One electron on the bare nuclei of CHF₃S (SMILES FC(F)(F)S)

The 6 nuclei of CHF₃S are fixed by this idealized Z-matrix, in bohr and degrees:
F1
C2 F1 2.56
F3 C2 2.56 F1 107.3
F4 C2 2.55 F1 107.7 F3 −116
S5 C2 3.37 F1 111.1 F3 122
H6 S5 2.53 C2 94.2 F1 −60
One nonrelativistic electron in ℝ³ has H = −½Δ − Σ Zᵢ/rᵢ in atomic units. We enclose the deepest levels of this ion, CHF₃S⁴⁹⁺.

Bounds are rounded outwards (lower ones down, upper ones up). Percentages come from the printed numbers.

Near a nucleus Z, the other 5 attract by Φ + U₁ + U₂ + …, where the multipole Uₗ has the angular mean square (Mₗrˡ)²/(2l+1), so M₁ is the field. Its 1s level should be near e = −Z²/2 − Φ. Distances are shown rounded, but all sums use them unrounded.
F1: Φ = 6/2.56 + 9/4.12 + 9/4.13 + 16/4.91 + 1/5.11 ≈ 10.161, so e ≈ −50.661. The fields, 0.92 from C2, 0.66 from S5, 0.53 from F3, 0.53 from F4 and 1 more, combine to M₁ = 2.30; M₂ = 0.532 and M₃ = 0.146.
F3: Φ = 9/4.12 + 6/2.56 + 9/4.13 + 16/4.92 + 1/5.11 ≈ 10.151, so e ≈ −50.651. The fields, 0.92 from C2, 0.66 from S5, 0.53 from F1, 0.53 from F4 and 1 more, combine to M₁ = 2.30; M₂ = 0.532 and M₃ = 0.146.
F4: Φ = 2×9/4.13 + 6/2.55 + 16/4.91 + 1/6.64 ≈ 10.123, so e ≈ −50.623. The fields, 0.92 from C2, 0.66 from S5, 0.53 from F1, 0.53 from F3 and 1 more, combine to M₁ = 2.31; M₂ = 0.539 and M₃ = 0.149.
S5: Φ = 2×9/4.91 + 6/3.37 + 9/4.92 + 1/2.53 ≈ 7.672, so e ≈ −135.672. The fields, 0.53 from C2, 0.37 from F4, 0.37 from F1, 0.37 from F3 and 1 more, combine to M₁ = 1.50; M₂ = 0.279 and M₃ = 0.069.

Cutting space into disjoint balls and their exterior, with Neumann conditions, lowers every level. For a nucleus alone in a ball of radius d, the slopes of hydrogen's regular s and p solutions at Zd give floors, in units of Z²: S (d = 0.9) has its first two levels above −0.501×256 and −0.127×256; F (d = 1) has its first two levels above −0.501×81 and −0.149×81; C (d = 0.7) has no level under −0.522×36; H (d = 0.5) has no level under −3.056. In S5's ball the others attract by at most Σ Z/(distance − 0.9) ≈ 2×9/4.01 + 6/2.47 + 9/4.02 + 1/1.63, which rounds up to 9.8. The exterior's potential is harmonic, so it is lowest on some ball's surface. For each ball, here are that attraction, the floors under its first two levels, and the floor under the potential on its surface.
ball | others | first | second | surface
F1, F3 | 14.0 | −54.6 | −26.1 | −23.0
C2 | 20.9 | −39.7 | – | −29.5
F4 | 13.9 | −54.5 | −26.0 | −22.9
S5 | 9.8 | −138.1 | −42.4 | −27.6
H6 | 14.9 | −18.0 | – | −16.9
So at most 4 levels lie under ρ = −42.4, set by S5's second level, and the ground energy is at least −138.1, against −1250 for the united atom. The balls tried give no ρ a full hartree above the 1s levels of C, so those aren't enclosed.

With that count, Temple's lower bound lies about σ²/(−42.4 − e) under the energy of a trial function with variance σ². A plain 1s has σ² ≈ M₁²/Z² + 9M₂²/2Z⁴ + 45M₃²/Z⁶. The factor 1 + Σ Uₗ(1/(lZ²) + r/((l+1)Z)), over l ≤ L, cancels those multipoles and gains about 9M₁²/4Z⁴ + 15M₂²/2Z⁶ + 525M₃²/8Z⁸.
F1: σ² ≈ 2.30²/81 + 0.532²/1458 + 0.146²/11810 ≈ 0.066, and with every remainder bounded it is at most 0.066, costing 0.066/8.26 = 0.0080. Polarizing gains 0.0018 + 4.0×10⁻⁶ + 3.2×10⁻⁸, and leaves σ² ≤ 0.00031, 2.8×10⁻⁵, 2.5×10⁻⁵ for L = 1, 2, 3.
F3: σ² ≈ 2.30²/81 + 0.532²/1458 + 0.146²/11810 ≈ 0.066, and with every remainder bounded it is at most 0.066, costing 0.066/8.25 = 0.0080. Polarizing gains 0.0018 + 4.0×10⁻⁶ + 3.2×10⁻⁸, and leaves σ² ≤ 0.00031, 2.8×10⁻⁵, 2.5×10⁻⁵ for L = 1, 2, 3.
F4: σ² ≈ 2.31²/81 + 0.539²/1458 + 0.149²/11810 ≈ 0.066, and with every remainder bounded it is at most 0.067, costing 0.067/8.22 = 0.0082. Polarizing gains 0.0018 + 4.1×10⁻⁶ + 3.4×10⁻⁸, and leaves σ² ≤ 0.00032, 2.9×10⁻⁵, 2.5×10⁻⁵ for L = 1, 2, 3.
S5: σ² ≈ 1.50²/256 + 0.279²/14564 + 0.069²/372827 ≈ 0.0088, and with every remainder bounded it is at most 0.0089, costing 0.0089/93.3 = 9.5×10⁻⁵. Polarizing gains 7.7×10⁻⁵ + 3.5×10⁻⁸ + 7.3×10⁻¹¹, and leaves σ² ≤ 6.1×10⁻⁶, 5.8×10⁻⁸, 4.4×10⁻⁸ for L = 1, 2, 3.

Lehmann's method treats the 4 functions together: if (H−λ)(H−ρ) is negative on the span of m of them, m levels lie between λ and ρ. Terms between sites are bounded by Cauchy–Schwarz. This and Ritz's upper bounds take 0.4 s of interval arithmetic. The table has each level's enclosure without polarization, its widths before rounding as L grows, and the best enclosure.
level | near | L=0 | widths at L=1, 2, 3 | best | width/Φ
1 | S5 | [−135.671772, −135.671676] | 6×10⁻⁸, 6×10⁻¹⁰, 4×10⁻¹⁰ | [−135.671753921, −135.671753919] | 3×10⁻⁸%
2 | F1 | [−50.6689, −50.6609] | 4×10⁻⁵, 3×10⁻⁶, 3×10⁻⁶ | [−50.662766, −50.662762] | 4×10⁻⁵%
3 | F3 | [−50.6595, −50.6514] | 4×10⁻⁵, 3×10⁻⁶, 3×10⁻⁶ | [−50.653313, −50.653309] | 4×10⁻⁵%
4 | F4 | [−50.6315, −50.6234] | 4×10⁻⁵, 3×10⁻⁶, 3×10⁻⁶ | [−50.625243, −50.625240] | 3×10⁻⁵%

Only the rounding of the Z-matrix makes Φ differ within {F1, F3}, which symmetry would make equivalent. The F levels spread over at least 0.0375, from F1 up to F4. To more digits F4's e is in [−50.6234048, −50.6234047], so level 4 lies between 0.00183 and 0.00184 below it. The balls' −138.1 was 1.8% too low.